Weighted clusters for the spin-3/2 Heisenberg model on the ruby lattice, J = (1, 0.8)

Spins 3/2 sit on the infinite ruby lattice (3.4.6.4). Its 2D cell has six sites (A1 to A6), and A4(0,1) is A4 shifted by (0,1) cells. Each cell's twelve bonds form two symmetry classes:
class 1, J₁ = 1: A1–A3, A1–A6, A2–A4, A2–A5, A3–A6, A4–A5 (making triangles)
class 2, J₂ = 0.8: A1–A2, A1–A4(0,1), A2–A3(−1,0), A3–A5(0,1), A4–A6(−1,0), A5–A6 (making hexagons)
H = Σ J Sᵢ·Sⱼ counts each bond once, with ħ = 1. Bound the ground-state energy per site, e.

Bounds are rounded outwards (lower ones down, upper ones up). Unless stated otherwise, gaps and percentages come from the printed numbers.

Let c₁, c₂ be the means of ⟨S·S⟩ over each class. Then e = c₁ + 0.8 c₂. Adding angular momenta shows 2c₂ ≥ −6 on a two-arm star (A1, A2, A4(0,1)) and 3c₁ ≥ −21/4 on a triangle (A1, A3, A6). Multiplying by 0.4 and 1/3 and summing gives e ≥ −4.1500.

Any state bounds e from above. These repeat a unit along the given cell vectors, perhaps with commuting or disjoint gates on top, so that interval arithmetic can evaluate them on the infinite lattice.
optimized unit | repeated by | e ≤
18 unentangled spins | (1,1) (1,−2) | −2.925 + 10⁻⁶
18 spins with 36 commuting gates exp(−iθSᶻSᶻ), one a bond, in local axes | (1,1) (1,−2) | −3.2681
three 6-site clusters | (1,1) (1,−2) | −3.1760
three 6-site clusters joined by nine 2-site gates | (1,1) (1,−2) | −3.3015

For Anderson's cluster bound, spread one cell's total couplings, 6 for c₁ and 4.8 for c₂, over the matching terms in a cluster, to make an operator W. Averaged over its symmetry copies, ⟨W⟩ = 6e in the ground state, so e ≥ λ/6 for its lowest eigenvalue λ. The weights can be tuned, and other terms added with weights that cancel over equivalent places, since neither changes that average. These are four of 23 clusters tried with tuned weights, each the best trade-off of bound and simplicity in its size range, except III, picked as a weaker contrast:
I, A1 with its four neighbours: A1, A3, A6, A2, A4(0,1)
II, a square with two of its six neighbours: A1, A2, A5, A6, A3, A4
III, a class-2 bond with two of its six neighbours and two further sites: A1, A2, A3(−1,0), A4(0,1), A1(−1,0), A2(0,1)
IV, A1 with its four neighbours and three further sites: A1, A3, A6, A2(1,0), A4(1,0), A5(1,0), A2, A4(0,1)

The table has certified lower bounds on e, with the number of free weights in brackets. The gap is from a row's best bound to the best trial state's energy, relative to that energy's magnitude, 3.3015.
cluster | sites | bonds by class | equal weights | tuned weights | added pair terms | added four-site terms | gap | seconds
I | 5 | 3+2 | −3.7944 | −3.6776 (1) | −3.6400 (2) | none free | 10% | 0.1
II | 6 | 6+2 | −4.0295 | −3.9939 (1) | −3.9905 (2) | none free | 21% | 0.3
III | 6 | 2+3 | −5.4910 | −5.4024 (1) | −5.4024 (2) | none free | 64% | 0.2
IV | 8 | 6+4 | −3.7358 | −3.6421 (4) | −3.5809 (14) | not run | 8.5% | 19
On IV, tuned weights close 22% of the gap from −3.7358 and added pair terms 14%. The 5 sites of I beat the 6 of III by 1.7624.

Number the sites of IV from 1 to 8. Each row's terms share its weight evenly.
for | terms | equal weight | mean in a ground state of that W | tuned weight
c₁ | 1–2, 1–3 | 2 | −1.184 | 4
c₁ | 2–3 | 1 | −1.439 | 1.4
c₁ | 4–5 | 1 | −1.430 | 0.3
c₁ | 4–6, 5–6 | 2 | −1.463 | 0.3
c₂ | 1–7, 1–8 | 2.4 | −2.852 | 4.1
c₂ | 2–4, 3–5 | 2.4 | −3.087 | 0.7
Equal weights let c₁ be −1.463 on 4–6 but −1.184 on the equivalent 1–2. Tuning gives these two terms the weights 0.15 and 2.0, and both means become −1.424 in a mixture of the tuned W's lowest states. For total Sᶻ = 1, 2, 3, 4, 5, W's lowest levels are −21.8544, −21.8544, −21.8544, −21.8347, −21.3483, and no other sector goes below the least of them. With these rounded weights, interval Cholesky factorization proves W ≥ −21.8544, so e ≥ −3.6424. The table's −3.6421 comes from a separate certificate, with the weights tuned to seven decimals.

That optimum still tells apart operators that the lattice makes equivalent. Added terms equalize the sets (a), (b) and (c) in turn, each the best of up to four tried, using five of the ten further free weights.
set | added terms | mean just before its turn | weight
(a) | (S·S)² on 1–2, 1–3 | 5.097 | 0.19
(a) | (S·S)² on 2–3 | 3.961 | −0.17
(a) | (S·S)² on 4–5 | 3.975 | 0
(a) | (S·S)² on 4–6, 5–6 | 4.763 | −0.02
(b) | (S·S)² on 1–7, 1–8 | 8.848 | −0.16
(b) | (S·S)² on 2–4, 3–5 | 9.264 | 0.16
(c) | S·S on 2–5, 3–4 | 1.031 | −0.23
(c) | S·S on 2–8, 3–7 | 1.167 | 0.23
The six earlier weights are now 4.72, 1.14, 0.02, 0.12, 3.9, 0.9. With this rounding, W ≥ −21.6949, so e ≥ −3.6159, a gain of 0.0265. With unrounded weights, the three steps bring 64%, 26% and 10% of the gain. The table's −3.5809 comes from a separate certificate, with all 14 free weights tuned to seven decimals.

The best lower bound is the table's entry for IV with added pair terms, whose certificate isn't printed. So −3.5809 ≤ e ≤ −3.3015, which is 0.3765 to 0.6559 below the unentangled state's −2.925.
uncertified mean | optimum of cluster IV | best trial state | difference × coefficient in e
c₁ | −1.3948 | −1.3491 | 0.0457
c₂ | −2.7326 | −2.4406 | 0.2336
The last column adds up to 0.2793, which differs from cluster IV's gap of 0.2794 owing to rounding.

Retuning cluster I, without added terms, at other values of J₂ gives these bounds, beside its uncertified means:
J₂ | e ≥ | c₁ | c₂
0.2 | −2.1201 | −1.67 | −2.25
0.4 | −2.6058 | −1.58 | −2.55
0.6 | −3.1316 | −1.52 | −2.69
1 | −4.2358 | −1.42 | −2.81
1.2 | −4.8023 | −1.38 | −2.85
1.6 | −5.9515 | −1.32 | −2.89
Used as a trial state at another J₂, the original ground state has energy e + (c₂)(J₂ − 0.8), which can't be below that row's bound. Since e ≤ −3.3015, J₂ = 1.6 gives c₂ ≥ (−5.9515 + 3.3015)/0.8 ≥ −3.313 and J₂ = 0.2 gives c₂ ≤ (−2.1201 + 3.3015)/(−0.6) ≤ −1.969.